A ladder of bounds on the lowest ¹A₁, ³A₁ and ³B₂ levels of BH₃⁶⁺ (triangle with a tail, R = 1.25 bohr)

Two electrons move in the continuum around fixed nuclei: H(1), H(2) and B form an equilateral triangle of side R, and H(3) is a distance R beyond B, on the line from the triangle's centre, where R = 1.25. In atomic units Ĥ = h₁ + h₂ + 1/r₁₂, with h = −∇²/2 − 1/r_H(1) − 1/r_H(2) − 5/r_B − 1/r_H(3). Energies omit the nuclear repulsion, 1/1.25 + 3·5/1.25 + 2·1/2.415 ≈ 13.628. The point group is C2v, with H(1) at (0, 0.63, −0.97), H(2) at (0, −0.63, −0.97), B at (0, 0, 0.11) and H(3) at (0, 0, 1.36). In each of the sectors ¹A₁ (totally symmetric), ³A₁ and ³B₂ (transforming like y), the levels are E₀ ≤ E₁ ≤ …, with each multiplet counted once. Enclose E₀.

Bounds are rounded outwards (lower ones and ρ down, upper ones up). Percentage gaps come from the printed numbers.

The simplest bound unites the centres. With the hydrogen-like g_A = −∇²/2 − 8/r_A, h = (1/8)g_H(1) + (1/8)g_H(2) + (5/8)g_B + (1/8)g_H(3), so dropping the repulsion and filling each g's shells gives at least −64 for singlets (1s²) and −40 for triplets (1s 2s). The states of h below −1.54 are counted by the eigenvalues above 1 of its Birman–Schwinger kernel. Expanding that in 2024 Sturmians, with a bound on the rest, shows that eigenvalue number 31 is at most 0.939, so there are only 30: 13×a₁ + 7×b₂ + 7×b₁ + 3×a₂. Gaussian orbitals |i⟩ approximate those, and 6×a₁ + 3×b₂ + 3×b₁ + a₂ more allow for correlation. Bounds on their residuals prove h ≥ Σ eᵢ|i⟩⟨i| − 1.54(1 − P), where P projects on all 43. These are the main ones used below, with their radius about the centre of charge, their mean inverse distance from each kind of centre (which shows where they sit) and their e:

orbital | √⟨r²⟩ | ⟨1/r_H(1)⟩ | ⟨1/r_B⟩ | ⟨1/r_H(3)⟩ | e
1a₁ | 0.364 | 0.80 | 5.00 | 0.80 | −14.906
2a₁ | 1.03 | 1.21 | 1.26 | 0.61 | −5.991
1b₂ | 1.01 | 0.86 | 1.30 | 0.66 | −5.391
3a₁ | 1.22 | 0.58 | 1.32 | 1.25 | −5.373
4a₁ | 1.5 | 0.79 | 0.84 | 0.79 | −3.546
2b₂ | 1.5 | 0.99 | 0.81 | 0.59 | −3.545
5a₁ | 1.9 | 0.69 | 0.82 | 0.71 | −3.156
3b₂ | 2.1 | 0.51 | 0.71 | 0.54 | −2.801
4b₂ | 2.3 | 0.57 | 0.52 | 0.56 | −2.140

¹A₁ has 19·20/2 (a₁⊗a₁) + 10·11/2 (b₂⊗b₂) + 10·11/2 (b₁⊗b₁) + 4·5/2 (a₂⊗a₂) = 310 configurations. ³A₁ has 19·18/2 (a₁⊗a₁) + 10·9/2 (b₂⊗b₂) + 10·9/2 (b₁⊗b₁) + 4·3/2 (a₂⊗a₂) = 267 configurations. ³B₂ has 19·10 (a₁⊗b₂) + 10·4 (b₁⊗a₂) = 230 configurations. Without repulsion a configuration has its bare energy, the sum of its e. A state with an electron outside P is only known to lie above −14.906 − 1.54 = −16.446, a ceiling on every bound from these orbitals. Bazley's projection restores part of the repulsion: by Cauchy–Schwarz, 1/r₁₂ is at least the operator that is (Q r₁₂ Q)⁻¹ on a set Q of configurations and 0 elsewhere, so that replacement lowers every level.

Alone in Q, a configuration is lifted by 1/⟨r₁₂⟩, which is less than its true ⟨1/r₁₂⟩, while the others stay at their bare energies. The lowest few are:

sector | configuration | bare | ⟨r₁₂⟩ | bare + 1/⟨r₁₂⟩ | ⟨1/r₁₂⟩
¹A₁ | (1a₁)² | −14.906 − 14.906 = −29.812 | 0.4376 | −27.53 | 3.13
¹A₁ | 1a₁ 2a₁ | −14.906 − 5.991 = −20.897 | 1.030 | −19.93 | 1.28
¹A₁ | 1a₁ 3a₁ | −14.906 − 5.373 = −20.279 | 1.113 | −19.38 | 1.25
¹A₁ | 1a₁ 4a₁ | −14.906 − 3.546 = −18.452 | 1.485 | −17.78 | 0.827
³A₁ | 1a₁ 2a₁ | −14.906 − 5.991 = −20.897 | 1.078 | −19.97 | 1.10
³A₁ | 1a₁ 3a₁ | −14.906 − 5.373 = −20.279 | 1.141 | −19.40 | 1.03
³A₁ | 1a₁ 4a₁ | −14.906 − 3.546 = −18.452 | 1.489 | −17.78 | 0.784
³A₁ | 1a₁ 5a₁ | −14.906 − 3.156 = −18.062 | 1.783 | −17.50 | 0.744
³B₂ | 1a₁ 1b₂ | −14.906 − 5.391 = −20.297 | 1.022 | −19.32 | 1.17
³B₂ | 1a₁ 2b₂ | −14.906 − 3.545 = −18.451 | 1.491 | −17.78 | 0.785
³B₂ | 1a₁ 3b₂ | −14.906 − 2.801 = −17.707 | 1.976 | −17.20 | 0.657
³B₂ | 1a₁ 4b₂ | −14.906 − 2.140 = −17.046 | 2.179 | −16.59 | 0.520

With Q made of all configurations of the lowest orbitals (45 s in all), each sector's first two levels are bounded as follows:

orbitals | size of Q in ¹A₁ | E₀ ≥ | E₁ ≥ | size of Q in ³A₁ | E₀ ≥ | E₁ ≥ | size of Q in ³B₂ | E₀ ≥ | E₁ ≥
1 | 1 | −27.527 | −20.897 | 0 | −20.897 | −20.279 | 0 | −20.297 | −18.451
2 | 3 | −27.508 | −20.279 | 1 | −20.279 | −19.969 | 0 | −20.297 | −18.451
3 | 4 | −27.505 | −20.279 | 1 | −20.279 | −19.969 | 2 | −19.318 | −18.451
4 | 7 | −27.451 | −19.912 | 3 | −19.965 | −19.395 | 3 | −19.313 | −18.451
6 | 12 | −27.439 | −19.903 | 6 | −19.960 | −19.394 | 4 | −19.311 | −18.451
9 | 21 | −27.435 | −19.855 | 12 | −19.924 | −19.388 | 10 | −19.303 | −17.767
13 | 34 | −27.431 | −19.853 | 21 | −19.922 | −19.386 | 21 | −19.268 | −17.766
30 | 153 | −27.397 | −19.836 | 123 | −19.910 | −19.348 | 112 | −19.256 | −17.743
36 | 216 | −27.386 | −19.828 | 180 | −19.906 | −19.343 | 162 | −19.247 | −17.712
43 | 310 | −27.104 | −19.756 | 267 | −19.864 | −19.297 | 230 | −19.200 | −17.705

For a normalized ψ of K symmetrized correlated Gaussians, λ = ⟨Ĥ⟩ is an upper bound and r = (Ĥ − λ)ψ is the residual. If λ < ρ ≤ E₁, then (Ĥ − E₀)(Ĥ − ρ) ≥ 0, which gives Temple's E₀ ≥ λ − ‖r‖²/(ρ − λ). Even with half its kinetic energy, h is certified to stay above −30. So with T the electrons' kinetic energy and any s > 0, Ĥ + c ≥ (T + s)/2 for c = 60 + s/2. Dividing the product by Ĥ + c discounts the residual's short wavelengths, and gives the weighted bound E₀ ≥ λ − μ(ρ + c)/(ρ − λ) for a certified μ ≥ 2⟨r|(T + s)⁻¹|r⟩. Both norms are rounded up far enough to cover the rounding of λ.

¹A₁ has ρ = −19.756, s = 20 and c = 70:

K | λ | ‖r‖² | μ | Temple's bound | weighted bound | seconds
2 | −26.307 | 299 | 1.10 | −72.0 | −34.744 | 0.1
4 | −26.715 | 187 | 0.262 | −53.6 | −28.607 | 0.2
8 | −26.819 | 97.7 | 0.0347 | −40.7 | −27.066 | 0.5
16 | −26.8331 | 44.3 | 0.00451 | −33.10 | −26.8652 | 1.2
32 | −26.83520 | 15.5 | 0.000517 | −29.03 | −26.83887 | 3.0
64 | −26.835397 | 6.30 | 4.23×10⁻⁵ | −27.726 | −26.835698 | 8.1
128 | −26.8354111 | 2.97 | 3.15×10⁻⁶ | −27.255 | −26.8354335 | 27

In the last row ρ − λ = 7.0794111, so the weighted bound subtracts 3.15×10⁻⁶·50.244/7.0794111 ≤ 0.0000224.

³A₁ has ρ = −19.297, s = 20 and c = 70:

K | λ | ‖r‖² | μ | Temple's bound | weighted bound | seconds
4 | −19.648 | 89.2 | 0.124 | −273.8 | −37.561 | 0.2
8 | −19.775 | 97.2 | 0.108 | −223.2 | −31.231 | 0.4
16 | −19.831 | 47.6 | 0.0266 | −109.0 | −22.357 | 1.1
32 | −19.845 | 22.7 | 0.00449 | −61.3 | −20.261 | 2.6
64 | −19.8473 | 8.33 | 0.000476 | −35.0 | −19.8912 | 7.6
128 | −19.84752 | 3.48 | 5.28×10⁻⁵ | −26.17 | −19.85239 | 25
256 | −19.847544 | 2.34 | 7.73×10⁻⁶ | −24.10 | −19.848256 | 95

In the last row ρ − λ = 0.550544, so the weighted bound subtracts 7.73×10⁻⁶·50.703/0.550544 ≤ 0.000712.

³B₂ has ρ = −17.705, s = 20 and c = 70:

K | λ | ‖r‖² | μ | Temple's bound | weighted bound | seconds
4 | −19.021 | 126 | 0.229 | −114.8 | −28.121 | 0.3
8 | −19.139 | 62.4 | 0.0589 | −62.7 | −21.287 | 0.6
16 | −19.173 | 41.9 | 0.0136 | −47.8 | −19.658 | 1.3
32 | −19.1799 | 15.6 | 0.00215 | −29.8 | −19.2562 | 3.2
64 | −19.1808 | 8.49 | 0.000288 | −24.94 | −19.1911 | 8.2
128 | −19.18091 | 3.02 | 5.36×10⁻⁵ | −21.23 | −19.18281 | 25
256 | −19.180933 | 2.47 | 1.79×10⁻⁵ | −20.86 | −19.181568 | 86

In the last row ρ − λ = 1.475933, so the weighted bound subtracts 1.79×10⁻⁵·52.295/1.475933 ≤ 0.000635.

Here are the lower bounds together. In brackets is each one's gap to the best upper bound, relative to the ionization energy (the ion's ground energy, from a separate trial function, less this level's upper bound: −14.901 + 26.835 = 11.934 for ¹A₁, −14.901 + 19.847 = 4.946 for ³A₁, −14.901 + 19.180 = 4.279 for ³B₂).

method | ¹A₁ | ³A₁ | ³B₂
united centres | −64 (311%) | −40 (407%) | −40 (487%)
bare | −29.812 (25%) | −20.897 (21%) | −20.297 (26%)
Bazley, one configuration | −27.527 (5.8%) | −20.279 (8.7%) | −19.319 (3.2%)
Bazley, 43 orbitals | −27.104 (2.3%) | −19.864 (0.33%) | −19.200 (0.45%)
Temple | −27.255 (3.5%) | −24.10 (86%) | −20.86 (39%)
weighted | −26.8354335 (0.00019%) | −19.848256 (0.014%) | −19.181568 (0.015%)
E₀ ∈ | [−26.8354335, −26.8354111] | [−19.848256, −19.847544] | [−19.181568, −19.180933]

³A₁ − ¹A₁ is in [6.9871551, 6.9878895], and the first row whose bound on ³A₁ proves that order is "bare". ³B₂ − ¹A₁ is in [7.6538431, 7.6545005], and the first row whose bound on ³B₂ proves that order is "bare". Adding at least 13.628 for the centres puts ¹A₁ above −13.208, at least 8.764 above separated ground-state B³⁺ + H⁺ + H⁺ + H⁺ (at most −(5 − 5/16)² ≤ −21.972, by a screened 1s² trial function). Adding at least 13.628 for the centres puts ³A₁ above −6.221, at least 6.779 above separated ground-state B⁴⁺ + H + H⁺ + H⁺ (−25/2 − 1/2 = −13). The lowest triplet is ³A₁, as the same methods give ³B₂ ≥ −19.181568, ³B₁ ≥ −19.004 and ³A₂ ≥ −17.214. The last trial functions have these means, which are not bounds (Σ runs over the electrons, and equivalent centres are averaged):

state | kinetic energy | r₁₂ | 1/r₁₂ | Σ1/r_H(1) | Σ1/r_B | Σ1/r_H(3)
¹A₁ | 22.016 | 0.483 | 2.813 | 1.607 | 9.371 | 1.596
³A₁ | 15.171 | 1.18 | 0.993 | 2.054 | 6.112 | 1.342
³B₂ | 15.121 | 1.14 | 1.050 | 1.685 | 6.113 | 1.420